Bounds on the charge gap of a seven-site cluster with 11 bonds in the extended Hubbard model

The seven sites have one orbital each, and the 11 bonds are 1–2–3–4–5, 6–7, 1–3, 2–4, 2–5, 3–5, 3–6 and 3–7. The Hamiltonian is H = −t Σ hᵢⱼ + U Σ nᵢ↑nᵢ↓ + V Σ (nᵢ − 1)(nⱼ − 1), where hᵢⱼ = Σσ (c†ᵢσ cⱼσ + h.c.) hops along a bond. Here t = 1, U = 2 and V = 1 on the bonds, so energies are in units of t.

E(N) is the lowest energy of this finite lattice model with N electrons and any spin. We bound Δ = E(8) + E(6) − 2E(7).

Bounds are rounded outwards (lower ones down, upper ones up). Differences and percentages come from the printed numbers.

The one-electron levels are −3.556, −1.347, −0.332, 1 (twice), 1.301 and 1.934, so seven free electrons leave an open shell, with one in the two orbitals at 1. The interaction alone is least for occupations such as 1121010, 1111111 and 2111111, with 6, 7 and 8 electrons.

energy | N = 6 | N = 7 | N = 8 | second difference
free electrons | −10.470 | −9.470 | −8.470 | 0.000
least interaction energy | 0 | 0 | 2 | 2
best determinant found (upper bounds) | −8.955 | −7.574 | −5.832 | 0.361
Lanczos vector (upper bounds) | −9.103 | −7.679 | −5.900 | 0.355

The Lanczos vectors have spins 0, 1/2 and 0. To prove Δ > 0, lower bounds on E(6) and E(8) must add up to more than 2×(−7.679) = −15.358. For each N we minimize ⟨H⟩ over moments for which ⟨A†B⟩ is a positive semidefinite matrix and ⟨A†(Σnᵢ − N)⟩ = 0, averaging over the four permutations of the sites that preserve H, and verify the dual solution in interval arithmetic. For N = 7 every multiplet has a member with total Sᶻ = ½, so that is fixed too. Rung 0 draws A and B from 1, cᵢσ, nᵢ, nᵢ↑nᵢ↓, cᵢ↑cᵢ↓ and the spins Sᵢ, and each later rung adds a family, all together with adjoints, spin-rotated images and i ↔ j.

rung | added | most moments | seconds | E(6) ≥ | E(7) ≥ | E(8) ≥ | Δ ≥ | Δ ≤
0 | – | 165 | 0.2 | −10.522 | −9.206 | −6.781 | −1.945 | 3.409
1 | nᵢ↓cᵢ↑ on the 7 sites | 233 | 0.2 | −9.782 | −8.456 | −6.669 | −1.093 | 1.909
2 | c†c and cc on all 21 pairs (the D, Q and G conditions) | 869 | 2.1 | −9.117 | −7.693 | −5.928 | 0.313 | 0.383
3 | Sᶻᵢcⱼ↑ + S⁻ᵢcⱼ↓ on the 11 bonds | 1122 | 2.9 | −9.113 | −7.690 | −5.918 | 0.327 | 0.377
4 | nᵢcⱼ↑ on the 11 bonds | 1516 | 4.8 | −9.110 | −7.685 | −5.909 | 0.339 | 0.367
5 | c†ⱼ↓cᵢ↑cᵢ↓ on the 11 bonds | 2049 | 9.4 | −9.106 | −7.682 | −5.905 | 0.347 | 0.361
6 | Sᶻᵢcₖ↑ + S⁻ᵢcₖ↓ on the 10 pairs i, k two bonds apart | 2669 | 16 | −9.106 | −7.681 | −5.903 | 0.349 | 0.359

Rung 2 is the first to prove Δ > 0. By the last, seven electrons are favoured over both 6 and 8 for every chemical potential between −7.679 + 9.106 = 1.427 and −5.903 + 7.679 = 1.776. The last brackets on the three energies are 0.003, 0.002 and 0.003 wide, which makes that on Δ 0.010 wide, or 2.8% of the trial states' |Δ|.

Rung 6 gives these bounds when it is told less about the sector.

rung 6 with | E(6) ≥ | E(7) ≥ | E(8) ≥ | Δ ≥ | Δ ≤
no condition on Sᶻ | −9.106 | −7.683 | −5.903 | 0.349 | 0.363
only ⟨Σnᵢ⟩ = N | −9.107 | −7.688 | −5.906 | 0.345 | 0.373

These are some of the last rung's uncertified moments, with the symmetry-averaged trial states' in brackets.

moment | N = 6 | N = 7 | N = 8
⟨n₁⟩ | 1.147 (1.148) | 1.443 (1.444) | 1.483 (1.483)
⟨n₂⟩ | 0.770 (0.770) | 0.615 (0.614) | 0.673 (0.671)
⟨n₃⟩ | 0.757 (0.756) | 0.642 (0.641) | 0.598 (0.598)
⟨n₄⟩ | 0.852 (0.852) | 1.271 (1.272) | 1.289 (1.289)
⟨n₆⟩ | 0.811 (0.811) | 0.879 (0.878) | 1.334 (1.335)
Σ⟨nᵢ↑nᵢ↓⟩ | 1.077 (1.080) | 1.607 (1.611) | 2.099 (2.103)

Around other electron numbers, rung 5 gives:

N | E(N) ≥ | E(N) ≤ | Δ ≥ | trial Δ | Δ ≤
3 | −6.374 | −6.373 | – | – | –
4 | −8.436 | −8.435 | 1.414 | 1.417 | 1.419
5 | −9.082 | −9.080 | 0.618 | 0.622 | 0.626
6 | −9.106 | −9.103 | 1.442 | 1.447 | 1.453
7 | −7.682 | −7.679 | 0.347 | 0.355 | 0.361
8 | −5.905 | −5.900 | 0.783 | 0.788 | 0.798
9 | −3.335 | −3.333 | 0.612 | 0.618 | 0.622
10 | −0.149 | −0.148 | 0.518 | 0.521 | 0.523
11 | 3.557 | 3.558 | – | – | –